Bounds on the charge gap of the cinnamyl radical in the Pariser–Parr–Pople model

The molecule is C₉H₉, with the SMILES [CH2]C=Cc1ccccc1. Its nine carbons, numbered in that order, have one π orbital each, and the nine bonds are 1–2–…–9 and 4–9. The Hamiltonian is H = −t Σ hᵢⱼ + U Σ nᵢ↑nᵢ↓ + Σ Vᵢⱼ(nᵢ − 1)(nⱼ − 1), where hᵢⱼ = Σσ (c†ᵢσ cⱼσ + h.c.) hops along a bond. Here t = 2.4 eV and U = 11.13 eV. The geometry is idealized as flat, with bonds of 1.4 Å, regular rings, radial bonds from the rings and 120° angles in the chains; 1–2–3–4 and 2–3–4–9 are trans. The last sum has each pair of atoms once. At r Å apart, Vᵢⱼ is the Mataga–Nishimoto form U/(1 + Ur/14.4) rounded to 0.01 eV, which at the shortest distances gives 5.35 eV at 1.40 Å, 3.87 eV at 2.425 Å and 3.52 eV at 2.80 Å.

E(N) is the lowest energy of this finite lattice model with N π electrons and any spin. We bound Δ = E(10) + E(8) − 2E(9), the model's ionization energy less its electron affinity.

Bounds are rounded outwards (lower ones down, upper ones up). Differences and percentages come from the printed numbers.

The Hückel levels are ±5.1575, ±3.7041, ±2.4000 (twice) and 0 eV, so nine free electrons leave an open shell, with one in the orbital at 0 eV. Atom by atom, the frontier orbital is (0.60, 0, −0.60, 0, 0.30, 0, −0.30, 0, 0.30) at 0 eV. The interaction alone is least for occupations such as 111111110, 111111111 and 211111111, with 8, 9 and 10 electrons. The graph is bipartite, so particle–hole symmetry gives E(10) = E(8) + 11.13 eV.

energy | N = 8 | N = 9 | N = 10 | second difference
free electrons | −27.3232 | −27.3232 | −27.3232 | 0.0000
least interaction energy | 0 | 0 | 11.13 | 11.13
best determinant found (upper bounds) | −16.997 | −14.834 | −5.867 | 6.804
Lanczos vector (upper bounds) | −19.050 | −16.631 | −7.920 | 6.292

The Lanczos vectors have spins 0, 1/2 and 0. To prove Δ > 0, lower bounds on E(8) and E(10) must add up to more than 2×(−16.631) = −33.262 eV. For each N we minimize ⟨H⟩ over moments for which ⟨A†B⟩ is a positive semidefinite matrix and ⟨A†(Σnᵢ − N)⟩ = 0, and verify the dual solution in interval arithmetic. For N = 9 every multiplet has a member with total Sᶻ = ½, so that is fixed too. Rung 0 draws A and B from 1, cᵢσ, nᵢ, nᵢ↑nᵢ↓, cᵢ↑cᵢ↓ and the spins Sᵢ, and each later rung adds a family, all together with adjoints, spin-rotated images and i ↔ j.

rung | added | most moments | seconds | E(8) ≥ | E(9) ≥ | E(10) ≥ | Δ ≥ | Δ ≤
0 | – | 306 | 0.2 | −28.121 | −27.324 | −16.991 | −11.850 | 27.678
1 | nᵢ↓cᵢ↑ on the 9 atoms | 414 | 0.3 | −22.228 | −19.175 | −11.098 | −0.064 | 11.380
2 | c†ᵢσ cⱼσ′ and cᵢσ cⱼσ′ on the 9 bonds | 1003 | 3.0 | −20.637 | −17.762 | −9.507 | 3.118 | 8.554
3 | Sᶻᵢcⱼ↑ + S⁻ᵢcⱼ↓ on the 9 bonds | 1359 | 4.7 | −20.134 | −17.288 | −9.004 | 4.124 | 7.606
4 | nᵢcⱼ↑ on the 9 bonds | 1933 | 17 | −19.918 | −17.151 | −8.788 | 4.556 | 7.332
5 | c†ⱼ↓cᵢ↑cᵢ↓ on the 9 bonds | 2715 | 38 | −19.728 | −17.057 | −8.598 | 4.936 | 7.144

Rung 2 is the first to prove Δ > 0. By the last, nine electrons are favoured over both 8 and 10 for every chemical potential between −16.631 + 19.728 = 3.097 and −8.598 + 16.631 = 8.033 eV. The last brackets on the three energies are 0.678, 0.426 and 0.678 eV wide, which makes that on Δ 2.208 eV wide, or 35% of the trial states' |Δ|.

Rung 5 gives these bounds when it is told less about the sector.

rung 5 with | E(8) ≥ | E(9) ≥ | E(10) ≥ | Δ ≥ | Δ ≤
no condition on Sᶻ | −19.728 | −17.168 | −8.598 | 4.936 | 7.366
only ⟨Σnᵢ⟩ = N | −19.730 | −17.168 | −8.600 | 4.932 | 7.366

These are some of the last rung's uncertified moments, with the trial states' in brackets.

moment | N = 8 | N = 9 | N = 10
⟨n₁⟩ | 0.804 (0.789) | 1.000 (1.000) | 1.196 (1.211)
⟨n₂⟩ | 0.938 (0.952) | 1.000 (1.000) | 1.062 (1.048)
⟨n₃⟩ | 0.781 (0.722) | 1.000 (1.000) | 1.218 (1.278)
⟨n₄⟩ | 0.951 (0.972) | 1.000 (1.000) | 1.049 (1.028)
⟨n₅⟩ | 0.909 (0.907) | 1.000 (1.000) | 1.091 (1.093)
⟨n₆⟩ | 0.926 (0.948) | 1.000 (1.000) | 1.074 (1.052)
⟨n₇⟩ | 0.866 (0.863) | 1.000 (1.000) | 1.134 (1.137)
Σ⟨nᵢ↑nᵢ↓⟩ | 1.006 (1.126) | 1.308 (1.360) | 2.006 (2.126)

For the plain Hubbard model on the same graph, in units of t, rung 4 gives:

model | E(8) | E(9) | E(10) | Δ ≥ | trial Δ | Δ ≤
Hubbard, U = 1t | [−9.757, −9.716] | [−9.401, −9.365] | [−8.757, −8.716] | 0.216 | 0.298 | 0.370
Hubbard, U = 2t | [−8.495, −8.349] | [−7.782, −7.668] | [−6.495, −6.349] | 0.346 | 0.638 | 0.866
Hubbard, U = 4t | [−6.825, −6.427] | [−5.488, −5.230] | [−2.825, −2.427] | 0.810 | 1.606 | 2.122